Free energy of a sixteen-vertex model on the square lattice

Each edge of the infinite square lattice is empty (0) or carries a bond (1). A vertex has Boltzmann weight 2 with one bond; 1 with two bonds in line; 3 with three bonds; and is otherwise forbidden. Bound κ = lim Z^(1/N), where Z sums these weights on a rectangle of N vertices, with the outgoing edges free. The free energy per vertex is −kT ln κ.

Bounds are rounded outwards (lower ones down, upper ones up), and the gaps between them come from the printed numbers.

Let λₙ and μₙ be the growth factors of Z per row on an open strip and on a cylinder, with rows of n vertices. Building Z column by column instead uses a matrix S that is symmetric, because the weights are mirror symmetric. Rayleigh's principle for S, with half of a strip as trial vector, gives κ^(n−m) ≥ λₙ/λₘ for even m < n, and tr Sⁿ gives κⁿ ≤ μₙ for even n (Calkin–Wilf).

Each growth factor is the top eigenvalue of a transfer matrix T, in which a row stands for the n edges that lead to the next. Rows equivalent under spatial symmetry form one class. Entry (i, j) sums the weights of all rows of class j that can follow one of class i. Rows that are forbidden, or that nothing can follow, are left out.

With no vertices a row is one free edge, so λ₀ = 2.
Strip of 1, on 0, 1: T = [5 5; 5 7], so λ₁ = 6 + √26 ≈ 11.099.
Strip of 2, on 00, 01, 11: T = [13 26 13; 13 30 17; 13 34 25] has the characteristic factor x³ − 68x² + 380x − 208, so λ₂ ≈ 61.917.
Cylinder of 2, joined both ways round, on 00, 01, 11: T = [9 6 13; 3 25 2; 13 4 19] has the characteristic factor x³ − 53x² + 676x + 52, so μ₂ ≈ 31.460.
Strip of 3, on 000, 001, 010, 011, 101, 111: T = [33 66 35 70 33 35; 33 78 35 78 45 43; 35 70 40 80 35 40; 35 78 40 102 43 62; 33 90 35 86 57 59; 35 86 40 124 59 88] maps (20, 23, 22, 27, 27, 33) to (6884, 7964, 7615, 9335, 9308, 11403), so 6884/20 ≤ λ₃ ≤ 7964/23. Numerically, λ₃ ≈ 345.59.
Cylinder of 3, on 000, 001, 011, 111: T = [13 69 27 35; 23 34 95 4; 9 95 29 47; 35 12 141 28] maps (35, 37, 44, 54) to (6086, 6459, 7644, 9385), so 7644/44 ≤ μ₃ ≤ 6459/37. Numerically, μ₃ ≈ 174.00.
Strip of 4, on 0000, 0001, 0010, 0011, 0101, 0110, 0111, 1001, 1011, 1111: T = [85 170 174 174 174 97 194 85 174 97; 85 198 174 198 210 97 210 113 234 113; 87 174 205 205 205 98 196 87 205 98; 87 198 205 259 221 98 258 111 275 160; 87 210 205 221 229 98 240 123 245 142; 97 194 196 196 196 157 314 97 196 157; 97 210 196 258 240 157 372 113 302 215; 85 226 174 222 246 97 226 157 294 145; 87 234 205 275 245 98 302 147 355 212; 97 226 196 320 284 157 430 145 424 313] maps (21, 24, 23, 28, 27, 27, 33, 28, 33, 40) to (40460, 46708, 44228, 54256, 51728, 52046, 63534, 54044, 63396, 77598), so 51728/27 ≤ λ₄ ≤ 46708/24. Numerically, λ₄ ≈ 1929.0.
Cylinder of 4, on 0000, 0001, 0011, 0101, 0111, 1111: T = [49 140 244 114 108 97; 35 243 130 75 325 8; 61 130 338 156 130 121; 57 150 312 169 100 112; 27 325 130 50 483 65; 97 32 484 224 260 199] maps (15, 16, 19, 18, 22, 27) to (14658, 15599, 18352, 17449, 21356, 26288), so 18352/19 ≤ μ₄ ≤ 14658/15. Numerically, μ₄ ≈ 970.75.

Each eigenvalue lies between a Rayleigh quotient and the largest ratio (Tv)ᵢ/vᵢ of a positive vector (Collatz–Wielandt), and what follows uses those enclosures unrounded, or the exact values. The table takes the best m, and gives the least gap so far in ln κ over the estimated entropy, Δ ≈ 0.838 per vertex.
n | m | κ ≥ | κ ≤ | gap/Δ | time
1 | 0 | 5.5495 | – | – | <0.01 s
2 | 0 | 5.5640 | 5.6089 | 0.96% | <0.01 s
3 | 2 | 5.5814 | – | 0.59% | <0.01 s
4 | 2 | 5.58157 | 5.58183 | 0.0056% | <0.01 s
5 | 4 | 5.581752 | – | 0.0017% | <0.01 s
6 | 4 | 5.5817541 | 5.5817565 | 5.1×10⁻⁵% | <0.01 s
7 | 6 | 5.58175601 | – | 1.0×10⁻⁵% | <0.01 s
8 | 6 | 5.581756033 | 5.581756058 | 5.3×10⁻⁷% | <0.01 s

The trial vector may also weight the states 0, 1 along each side of the strip: (5, 6) lifts √(λ₂/λ₀) from 5.56403 to 5.58093, and (5, 6) lifts √(λ₄/λ₂) from 5.5815757 to 5.5817549.

Altogether 1.7195034281 ≤ ln κ ≤ 1.7195034327. With all weights raised to the powers 1 ∓ 0.0002, μ₈ gives κ ≤ 5.580771759 and κ ≤ 5.582740562. As ln κ is convex in that power, chords to κ ≥ 5.581756033 bound its slope, the mean log weight per vertex: 0.881766 ≤ ⟨ln w⟩ ≤ 0.881840. So the entropy has 0.837663 ≤ ln κ − ⟨ln w⟩ ≤ 0.837738.